CH₃ torsion in ethanethiol: the A–E splitting

The CH₃ group of ethanethiol (SMILES CCS), with the dihedral C–C–S–H near 65°, turns about its C–C bond. In cm⁻¹, on 2π-periodic functions,

H = −5.97 d²/dφ² + V, V = 1242(1 − cos 3φ)/2 + 4(1 − cos 6φ)/2.

V was fitted to MP2/def2-TZVPP energies along a relaxed scan, and F = 5.97 comes from the reduced moment of inertia; the rounded numbers define H.

H mixes the waves exp(imφ) only within a class of m modulo 3. Let E_A and E_E be the lowest levels for m ≡ 0 and m ≡ 1, and bound δ = E_E − E_A. All claims are about this model, not about experiment.

Bounds, including derived ones, are rounded outwards (lower ones down, upper ones up). Widths, ratios and the difference of two Ritz values come from the printed numbers.

With c = cos 3φ, V = 625 − 621c − 4c² ≥ 0. The positive function exp(bc) has local energy Hψ/ψ = V + 53.73(bc − b²(1 − c²)). At b = 2.3 that is 340.7683 − 497.421c + 280.2317c², least at c = 0.888, so by Barta's inequality both levels are at least 120.03.

In plane waves the diagonal is 5.97m² + 623, and m is coupled to m ± 3 by −310.5 and to m ± 6 by −1. For E_E keep the 5 waves m = −5, −2, 1, 4, 7, whose diagonal entries are 772.25, 646.88, 628.97, 718.52, 915.53. The lowest eigenvector of this block is about (0.274, 0.556, 0.630, 0.434, 0.175), and gives E_E ≤ 140.9.

Since V ≥ 0 and E_E ≤ 140.9, on the omitted waves H − E_E is at least the diagonal matrix 5.97m² − 140.9, which is 241.18 at m = −8, 456.1 at m = 10, 581.47 at m = −11 and 868.03 at m = 13, and larger beyond. Eliminating them (a Schur complement) therefore takes at most Σₘ H_am H_mb/(5.97m² − 140.9) from the block, as a matrix in a and b. The corners lose 310.5²/241.18 + 1²/581.47 = 399.75 at m = −5 and 310.5²/456.1 + 1²/868.03 = 211.38 at m = 7; the off-diagonal entries beside them lose 1.29 and 0.681, and the diagonal loses 0.00415 at m = −2 and 0.00219 at m = 4. With 66.0 subtracted from its diagonal, the lowered block has the positive pivots 306.5, 263.7, 195.0, 154.3, 4.1. So E_E ≥ 66.0.

Keeping more waves of least |m| in each class gives (fewer than 3 do not bound δ, and are left out):

waves | E_A | E_E | δ | width/final δ | time
3 | [−17128, 210] | ≤ 214.2 | no bound | – | 6 ms
5 | [97.1, 138.7] | [66.0, 140.9] | [−73, 44] | 1.0×10⁷ | 20 ms
7 | [125.4, 127.5] | [124.7, 127.9] | [−2.8, 2.5] | 470000 | 30 ms
9 | [126.394, 126.465] | [126.37, 126.50] | [−0.10, 0.11] | 19000 | 40 ms
11 | [126.4178, 126.4194] | [126.4174, 126.4205] | [−0.0020, 0.0027] | 420 | 70 ms
13 | [126.418265, 126.418284] | [126.418270, 126.418315] | [−1.4×10⁻⁵, 5.0×10⁻⁵] | 5.7 | 80 ms
15 | [126.41826878, 126.41826895] | [126.41827992, 126.41828034] | [1.097×10⁻⁵, 1.156×10⁻⁵] | 0.053 | 100 ms
17 | [126.41826881321, 126.41826881403] | [126.4182799927, 126.4182799953] | [1.11786×10⁻⁵, 1.11821×10⁻⁵] | 0.00031 | 100 ms
19 | [126.41826881331, 126.41826881332] | [126.41827999307, 126.41827999309] | [1.117975×10⁻⁵, 1.117978×10⁻⁵] | 2.7×10⁻⁶ | 200 ms

With 3 waves the omitted floor, 149.25 at |m| = 5, is not above the rounded upper bound 214.2, so E_E has no Schur bound. Barta's bound misses E_A by 6.4, or 570000 times δ, and the Schur bound overtakes it with 7 waves. The two levels' brackets separate with 15 waves. The difference of two Ritz values is no bound: with 13 waves it is 3.1×10⁻⁵. For ethanethiol the splitting is 335.16 to 335.17 kHz, 1.87×10⁻⁶ of the free rotor's value 5.97 cm⁻¹.

Changing one thing at a time:

change | waves | E_A | δ | lower end/1.117975×10⁻⁵
CD₃ (F = 3.31) | 23 | [94.824, 94.825] | [1.316×10⁻⁸, 1.317×10⁻⁸] | 0.00118
CT₃ (F = 2.42) | 27 | [81.328, 81.329] | [1.521×10⁻¹⁰, 1.522×10⁻¹⁰] | 1.36×10⁻⁵
cos 6φ term dropped | 19 | [125.71, 125.72] | [1.14884×10⁻⁵, 1.14885×10⁻⁵] | 1.03
coefficient 1242 lowered to 1100 | 17 | [118.84, 118.85] | [3.155×10⁻⁵, 3.156×10⁻⁵] | 2.82
coefficient 1242 raised to 1400 | 19 | [134.35, 134.36] | [3.747×10⁻⁶, 3.748×10⁻⁶] | 0.335

Without the term in cos 6φ H is Mathieu's operator with q = 1242/53.73 ≈ 23.1156. The deep-well formula 322.38·√(2/π)·q^(3/4)·exp(−4√q) gives 1.205×10⁻⁵, which is 1.05 times the certified 1.14884×10⁻⁵.

Gaps and ratios use the printed bounds unless stated. Intermediate decimals and uncertified values are each rounded from full precision. The final splitting is the row with 19 waves.